Zero-range trimers of one atom each of ¹⁷⁴Yb, ⁸⁸Sr and ⁶Li

One atom each of ¹⁷⁴Yb, ⁸⁸Sr and ⁶Li are at rest in the continuum, with orbital angular momentum L = 0. Units are such that ħ²/2m = 1/29, 3/44 and 1. The ¹⁷⁴Yb–⁸⁸Sr, ¹⁷⁴Yb–⁶Li and ⁸⁸Sr–⁶Li pairs have zero-range s-wave forces, which act only while the third particle's wave number q is below Λ = 1. The scattering length is a₁ = −20, −200, −1000, ∞, 1000, 200 or 40 for the first, with a₂ = 200 and a₃ = ∞. Enclose the trimers' energies E = −B.

Bounds and ranges are rounded outwards (lower ends down, upper ends up), with λ and each entry of Schur's maximum rounded up. Percentage excesses come from the printed bounds.

Counting levels. Below the dimer threshold, the number of levels under −B equals the number of eigenvalues above 1 of the Skorniakov–Ter-Martirosian kernel K(q, q′) on 0 < q < Λ (Birman–Schwinger). With k = ħ²/2m, a pair ij and its spectator l have kinetic energy κp² + νq², where κ = kᵢ + kⱼ and ν = kₗ + kᵢkⱼ/κ, and d(q) is the pair's inverse scattering amplitude. Passing a particle k from a pair κ to a pair κ′ contributes w/(π sin φ) times the Legendre function Q₀(z) = artanh(1/z), where sin φ = k/√(κκ′) and w counts the exchanges:
¹⁷⁴Yb–⁸⁸Sr has κ ≈ 0.1027 and ν = 134/131, so d₁(q) = √(9.964q² + (1276/131)B) − 1/a₁;
¹⁷⁴Yb–⁶Li has κ = 30/29 and ν ≈ 0.1015, so d₂(q) = √(0.09813q² + (29/30)B) − 1/a₂;
⁸⁸Sr–⁶Li has κ = 47/44 and ν ≈ 0.09831, so d₃(q) = √(0.09204q² + (44/47)B) − 1/a₃;
w = 1 and sin φ ≈ 0.1058 give K₁₂ ≈ 3.008 Q₀[((30/29)q² + 0.1027q′² + B)/((2/29)qq′)]/√(d₁(q) d₂(q′));
w = 1 and sin φ ≈ 0.2059 give K₁₃ ≈ 1.546 Q₀[((47/44)q² + 0.1027q′² + B)/((3/22)qq′)]/√(d₁(q) d₃(q′));
w = 1 and sin φ ≈ 0.9513 give K₂₃ ≈ 0.3346 Q₀[((47/44)q² + (30/29)q′² + B)/(2qq′)]/√(d₂(q) d₃(q′)).
K is symmetric, and its other blocks vanish. These decimals are rounded, and everything is calculated from the unrounded κ, ν and sin φ.

Scale invariance. At B = 1/a = 0 and without the cut-off, each block multiplies q^(is − 1/2) by 2w sinh(φs)/[s sin 2φ cosh(πs/2)], with q measured in units of √κ. At s = 0 these form the matrix [0, 1.0075, 1.0293; 1.0075, 0, 4.2877; 1.0293, 4.2877, 0], whose top eigenvalue is at most λ = 4.727. It falls to 1 at s₀ ∈ [1.90051, 1.90052], so when every a is infinite there is an Efimov tower, with energy ratios tending to exp(2π/s₀) ≈ 27.28. Since Q₀ is positive and falls as B grows, Schur's test rules out levels below −B if d(q) ≥ λq√(ν/κ) for all q < Λ. Take a₁ = 200, where the threshold is at B ≈ 2.586×10⁻⁵. The worst q is Λ, so B ≤ max of κ(λΛ√(ν/κ) + 1/a)² − νΛ², that is of 21.9, 2.19 and 2.10.

Sharper tests. A trace of K² or K⁴ below 1 also excludes levels. For two-sided bounds, K is interpolated at n Gauss points on each of about 11 panels (more at shallower depths). Analyticity bounds the error in the Hilbert–Schmidt norm by a δ ∝ 3⁻ⁿ, and no eigenvalue moves by more. For the lowest level:
test | B ≥ | B ≤ | its excess over the best lower bound | time
Schur's test | – | 21.9 | 34153% | <0.01 s
tr K² < 1 | – | 0.115 | 80% | 0.4 s
tr K⁴ < 1 | – | 0.0835 | 31% | 0.5 s
n = 7, δ ≈ 0.095 | 0.050 | 0.083 | 30% | 0.5 s
n = 10, δ ≈ 0.0035 | 0.0633 | 0.0646 | 1.0% | 0.6 s
n = 14, δ ≈ 4.3×10⁻⁵ | 0.063928 | 0.063943 | 0.012% | 0.8 s
n = 19, δ ≈ 1.8×10⁻⁷ | 0.06393543 | 0.06393556 | 0.00020% | 1.2 s
At that level K's largest eigenvalues in size are about 1.000, −0.929, 0.177, −0.169 and −0.079; all but the 1 are slack in the traces. The leading eigenvector is 7% ¹⁷⁴Yb–⁸⁸Sr, 46% ¹⁷⁴Yb–⁶Li and 47% ⁸⁸Sr–⁶Li. As the depth below threshold shrinks, the three highest eigenvalues rise (uncertified; the trace runs over all, unrounded):
depth | first | second | third | tr K²
6 | 0.0138 | 5.0×10⁻⁵ | 2.0×10⁻⁷ | 0.0003593
0.6 | 0.2009 | 0.0108 | 0.00081 | 0.07585
0.06 | 1.032 | 0.1860 | 0.0497 | 2.061
0.006 | 2.200 | 0.6913 | 0.2775 | 10.11
0.0006 | 3.078 | 1.346 | 0.6438 | 22.18
6×10⁻⁶ | 4.170 | 2.528 | 1.444 | 51.14
6×10⁻⁸ | 4.582 | 2.901 | 1.706 | 64.90

The spectrum, with n = 19 (14 for the last column) and up to five levels. Depths are measured from the threshold.
a₁ | threshold B | depths of the levels | any other is shallower than
−20 | 2.586×10⁻⁵ | [0.06357, 0.06358]; [0.001948, 0.001949]; [8.658×10⁻⁵, 8.659×10⁻⁵]; [4.088×10⁻⁷, 4.091×10⁻⁷] | 3×10⁻⁹
−200 | 2.586×10⁻⁵ | [0.06384, 0.06385]; [0.001970, 0.001971]; [8.845×10⁻⁵, 8.846×10⁻⁵]; [4.606×10⁻⁷, 4.609×10⁻⁷] | 3×10⁻⁹
−1000 | 2.586×10⁻⁵ | [0.06387, 0.06388]; [0.001973, 0.001974]; [8.872×10⁻⁵, 8.873×10⁻⁵]; [4.687×10⁻⁷, 4.690×10⁻⁷] | 3×10⁻⁹
∞ | 2.586×10⁻⁵ | [0.06387, 0.06388]; [0.001973, 0.001974]; [8.879×10⁻⁵, 8.880×10⁻⁵]; [4.709×10⁻⁷, 4.712×10⁻⁷] | 3×10⁻⁹
1000 | 2.586×10⁻⁵ | [0.06388, 0.06389]; [0.001974, 0.001975]; [8.886×10⁻⁵, 8.888×10⁻⁵]; [4.732×10⁻⁷, 4.735×10⁻⁷] | 3×10⁻⁹
200 | 2.586×10⁻⁵ | [0.06390, 0.06391]; [0.001976, 0.001978]; [8.919×10⁻⁵, 8.920×10⁻⁵]; [4.836×10⁻⁷, 4.839×10⁻⁷] | 3×10⁻⁹
40 | 6.417×10⁻⁵ | [0.06399, 0.06400]; [0.001952, 0.001953]; [5.394×10⁻⁵, 5.396×10⁻⁵] | 6×10⁻⁹